Free energy of the spin-½ XY antiferromagnet in a field on the pyrochlore lattice with two types of bond at T = 6

The infinite pyrochlore lattice has sites A, B, C and D in each cell (x,y,z). With a bare letter meaning cell 0, the bonds of type 1 are the translates of A–B, A–C, A–D, B–C, B–D and C–D; those of type 2 are the translates of A–B(−1,0,0), A–C(0,−1,0), A–D(0,0,−1), B–C(1,−1,0), B–D(1,0,−1) and C–D(0,1,−1). Each site has Pauli matrices X, Y, Z, and H is the sum of XᵢXⱼ + YᵢYⱼ over bonds of type 1, 2 XᵢXⱼ + 2 YᵢYⱼ over bonds of type 2 and −3 Zᵢ over sites. Bound f = −T ln tr e^(−H/T) per site.

Bounds are rounded outwards (lower ones down, upper ones up). Gaps and their scale Δ come from the printed numbers, and Δ is rounded up.

Cover the lattice with copies of a tile of N sites. The product of their Gibbs states gives Nf ≤ −T ln tr e^(−H_tile/T) + ⟨cut bonds⟩ (Gibbs–Bogoliubov). For a lower bound, put bonds related by H's symmetries in one class, and divide each coupling in the tile by the share of its class that the tiles keep. H is then the mean of that tiling's symmetric images, and as f is concave in H, Nf is at least the scaled tile's free energy.

The tile 1 = D(0,0,−1), 2 = C(0,−1,0), 3 = B(−1,0,0), 4 = A has these levels, with Sᶻ = ΣZᵢ/2.
Sᶻ = 0: on ↑↑↓↓, ↑↓↑↓, ↑↓↓↑, ↓↑↑↓, ↓↑↓↑, ↓↓↑↑, [0, 4, 4, 4, 4, 0; 4, 0, 4, 4, 0, 4; 4, 4, 0, 0, 4, 4; 4, 4, 0, 0, 4, 4; 4, 0, 4, 4, 0, 4; 0, 4, 4, 4, 4, 0] gives −8 (×2), 0 (×3), 16
Sᶻ = ±1: on ↑↑↑↓, ↑↑↓↑, ↑↓↑↑, ↓↑↑↑, [0, 4, 4, 4; 4, 0, 4, 4; 4, 4, 0, 4; 4, 4, 4, 0] gives −4 (×3), 12
Sᶻ = ±2: 0
These are without the field, which adds −6 Sᶻ.
The trace is e^(2) + 3e^(5/3) + 2e^(4/3) + 3 + 3e^(−1/3) + … ≈ 36.63, and the cut bonds average zero, so f ≤ −5.4013. It lacks a class of bond, and so gives no lower bound.

These are the bounds from the tiles found to keep the most squared coupling, with times that leave out that search.
N | bonds kept | f ≥ | f ≤ | time
4 | 6 of 12 | – | −5.4013 | <0.01 s
8 | 13 of 24 | −7.1470 | −5.4171 | 0.03 s
12 | 21 of 36 | −5.9883 | −5.4296 | 2 s

Now order the sites by z, then y, then x, then letter. Give each a shield, a few earlier sites, and let h be its bonds to earlier sites plus its field. By strong subadditivity, f is at least the mean over sites of ⟨h⟩ − T[S(site and shield) − S(shield)]. Each term alone is at least −T ln λmax(R), where R is e^(−h/T) traced over the site.
A has the earlier neighbours B(−1,0,0), C(0,−1,0), D(0,0,−1), and R has eigenvalues 2.457 (×2), 2.534 (×2), 2.908, 3.151, 4.055, 4.143. Its shield then grows by D(0,1,−1), C(1,−1,0).
B has the earlier neighbours A, C(1,−1,0), D(1,0,−1), and R has eigenvalues 2.304, 2.323, 2.571, 2.682, 2.731, 2.910, 3.497, 3.546. Its shield then grows by D(0,1,−1), D(1,1,−1).
C has the earlier neighbours B, A, D(0,1,−1), and R has eigenvalues 2.325, 2.334, 2.457, 2.534, 2.563, 2.681, 3.026, 3.057. Its shield then grows by D(0,2,−1), D(−1,2,−1).
D has the earlier neighbours C, B, A, and R has eigenvalues 2.304 (×2), 2.323 (×2), 2.405, 2.463, 2.664, 2.684. Its shield then grows by D(−1,0,0), D(1,−1,0).
So −(3/2) ln(4.143 × 3.546 × 3.057 × 2.684) gives f ≥ −7.19. The Markov entropy decomposition instead minimizes that mean over density matrices that agree wherever their images under H's symmetries overlap, with shields grown to k sites. Its gap to the best tiling's f ≤ −5.4296 is given relative to Δ = 1.42, the most that the best lower bound lets f lie below −T ln 2.
k | unknown averages | f ≥ | gap/Δ | time
3 | 45 | −5.6043 | 12% | 0.4 s
4 | 423 | −5.5755 | 10% | 3 s
5 | 1537 | −5.5729 | 10% | 14 s

These are some uncertified averages in the density matrices that attain those bounds, with a dash where none of them holds the sites.
average | k = 3 | k = 4 | k = 5
⟨XX⟩ on A, B | −0.111 | −0.102 | −0.102
⟨XX⟩ on A, B(−1,0,0) | −0.148 | −0.147 | −0.147
⟨Z⟩ on A | 0.368 | 0.371 | 0.372
⟨XX⟩ on A, D(0,1,−1) | 0.212 | 0.052 | 0.035
⟨XX⟩ on B(−1,0,0), D(0,1,−1) | – | −0.062 | −0.017
⟨XX⟩ on C(0,−1,0), D(0,1,−1) | – | −0.037 | −0.024
⟨XX⟩ on D(0,0,−1), D(0,1,−1) | – | −0.037 | −0.028
⟨XX⟩ on B, D(0,2,−1) | – | 0.137 | 0.095
⟨XX⟩ on A, D(0,2,−1) | – | 0.137 | 0.095

With translations as the only lattice symmetry, k = 3 gives −5.6184. For comparison, the high-temperature series −T ln 2 − 12T⁻¹ + 18T⁻² + 82T⁻³ is no bound. It is set beside the bounds on f here.
T | k = 3 ≥ | tiles ≤ | series
24 | −17.123 | −17.051 | −17.098
12 | −9.201 | −9.081 | −9.145
6 | −5.605 | −5.429 | −5.279
3 | −4.114 | −3.898 | −1.042
3/2 | −3.514 | −3.289 | 23.257